Bounds on the spin states of two spin-3/2 ions joined by a ligand at 90°

The cluster has eight orbitals and 10 electrons, with model parameters in eV:
- ions A and B: orbitals d₁, d₂ and d₃ at ε = −10; U = 6, J = 1
- ligand L: orbitals x and y at ε = −6; U = 4, J = 1.2
Each atom has Σ εᵢnᵢ + U Σ nᵢ↑nᵢ↓, plus Kanamori's (U − 5J/2)nᵢnⱼ − 2J Sᵢ·Sⱼ + J(c†ᵢ↑c†ᵢ↓cⱼ↓cⱼ↑ + h.c.) for each pair of its orbitals. The hopping −t Σσ (c†ᵢσ cⱼσ + h.c.) has t = 0.85 for A(d₁)–L(x), A(d₁)–L(y) and B(d₁)–L(y); t = −0.85 for B(d₁)–L(x).

E(S) is this finite model's lowest energy with total spin S, measured from −54 eV, the rounded minimum without hopping. Which spin is lowest, and how much of the Hilbert space does a proof need?

Bounds are rounded outwards (lower ones down, upper ones up, after a tiny safety margin that can shift even round values). Unless stated otherwise, differences and percentages come from the printed numbers, and those marked ≤ are rounded up.

Write n(s) for an atom with n electrons and spin s. The atomic multiplets used below are
- A and B: 2(1) at −17; 2(0) at −15; 3(3/2) at −21; 3(1/2) at −18; 4(1) at −17; 4(0) at −15
- L: 2(1) at −11.6; 2(0) at −9.2 and −6.8; 3(1/2) at −12; 4(0) at −12

Sort the states of spin S into classes by the multiplet on each atom, merging classes that differ by a symmetry of the bond pattern. If a state's parts have lengths xₖ, then ⟨H⟩ ≥ Σ fₖxₖ² − 2Σ τₖₗxₖxₗ, where fₖ is class k's atomic energy and τₖₗ, for l < k, is the norm of the hopping between two classes. So this comparison matrix's lowest eigenvalue bounds E(S) from below. H also conserves the parity of the electron count in each of {A(d₁), L(x), L(y), B(d₁)}, A(d₂), A(d₃), B(d₂) and B(d₃), so each parity sector can have its own matrix, and E(S) is at least the least of their bounds. Numerically a lowest state lies in (even, odd, odd, odd, odd) for S = 0 and 3. There the matrix has 13 classes for S = 0 and three classes for S = 3.

class | A L B | f | τ to earlier rows, S = 0 | τ to earlier rows, S = 3 | x² at the bound, S = 3 | true weight
1 | 3(3/2) 4(0) 3(3/2) | 0 | – | – | 0.863 | 0.863
2 | 4(1) 3(1/2) 3(3/2) | 4 | 1.70 to 1 | 1.70 to 1 | 0.132 | 0.132
3 | 3(1/2) 4(0) 3(1/2) | 6 | – | no such state | – | –
4 | 4(1) 3(1/2) 3(1/2) | 7 | 1.70 to 3 | no such state | – | –
5 | 4(1) 4(0) 2(1) | 8 | 1.39 to 2, 0.981 to 4 | no such state | – | –
6 | 4(1) 2(1) 4(1) | 8.4 | 0.981 to 2, 1.39 to 4 | 1.70 to 2 | 0.005 | 0.005
7 | 4(0) 3(1/2) 3(1/2) | 9 | 1.70 to 3 | no such state | – | –
8 | 4(1) 2(1) 4(0) | 10.4 | 1.20 to 4, 1.20 to 7 | no such state | – | –
9 | 4(1) 2(0) 4(1) | 10.8 | 1.39 to 2, 0.981 to 4 | no such state | – | –
10 | 4(0) 4(0) 2(0) | 12 | 1.70 to 7 | no such state | – | –
11 | 4(1) 2(0) 4(1) | 13.2 | 1.39 to 2, 0.981 to 4 | no such state | – | –
12 | 4(0) 2(0) 4(0) | 14.8 | 1.70 to 7 | no such state | – | –
13 | 4(0) 2(0) 4(0) | 17.2 | 1.70 to 7 | no such state | – | –

With their entries unrounded, the matrices' lowest eigenvalues are at least −0.71508 and −0.66496. Next, keep all states below a cut in f. Alone they give an upper bound. Keeping their coupling to the rest, whose own block is replaced by floors from its comparison matrix, gives a lower bound. For S = 3 the cuts keep 1, 13, 22 and 28 of 28 states. The last row is a verified diagonalization, and the others took 21 s in all.

method | E(0) | E(1) | E(2) | E(3)
classes by charge alone | ≥ −1.3767 | ≥ −1.3767 | ≥ −1.0747 | ≥ −0.6811
classes by multiplet | ≥ −0.7432 | ≥ −0.9766 | ≥ −0.9554 | ≥ −0.6811
classes by multiplet and parity | ≥ −0.7151 | ≥ −0.8230 | ≥ −0.8252 | ≥ −0.6650
cut at 1 eV | [−0.716, 0.001] | [−0.823, 0.001] | [−0.826, 0.001] | [−0.665, 0.001]
cut at 6 eV | [−0.7151, −0.6248] | [−0.735, −0.624] | [−0.6909, −0.6248] | [−0.6650, −0.6248]
cut at 10 eV | [−0.6592, −0.6381] | [−0.6602, −0.6427] | [−0.6621, −0.6517] | [−0.6650, −0.6649]
cut at 16 eV | [−0.6592, −0.6591] | [−0.6602, −0.6601] | [−0.6621, −0.6620] | [−0.6650, −0.6649]
all states | [−0.65914, −0.65913] | [−0.66012, −0.66011] | [−0.66206, −0.66205] | [−0.66496, −0.66495]

For S = 3 the multiplet bound in the sector shown is tight to 10⁻⁶ eV before rounding. The ground state is a septet, and the quintet is 2.89 to 2.91 meV higher. Given its upper bound, the rows down to the cut at 10 eV already exclude the other spins shown. Comparing the bounds by multiplet and parity with each other would wrongly favour S = 2. Successive intervals from S = 0 are in the ratio 1 : 1.98 : 2.96, where a Heisenberg coupling gives 1 : 2 : 3 and pure double exchange gives equal ones.

With every hopping scaled, the bound by multiplet and parity and a numerical eigenvector give these brackets.

factor | E(0) | E(1) | E(2) | E(3) | width/|E(3)|
0.25 | [−0.04513, −0.04485] | [−0.04555, −0.04486] | [−0.04559, −0.04487] | [−0.04490, −0.04489] | ≤0.03%
0.5 | [−0.1802, −0.1760] | [−0.187, −0.176] | [−0.188, −0.176] | [−0.17656, −0.17655] | ≤0.01%
1.5 | [−1.590, −1.360] | [−2.074, −1.363] | [−2.013, −1.369] | [−1.37930, −1.37929] | ≤0.01%
2 | [−2.775, −2.203] | [−4.264, −2.210] | [−3.619, −2.223] | [−2.24211, −2.24210] | ≤0.01%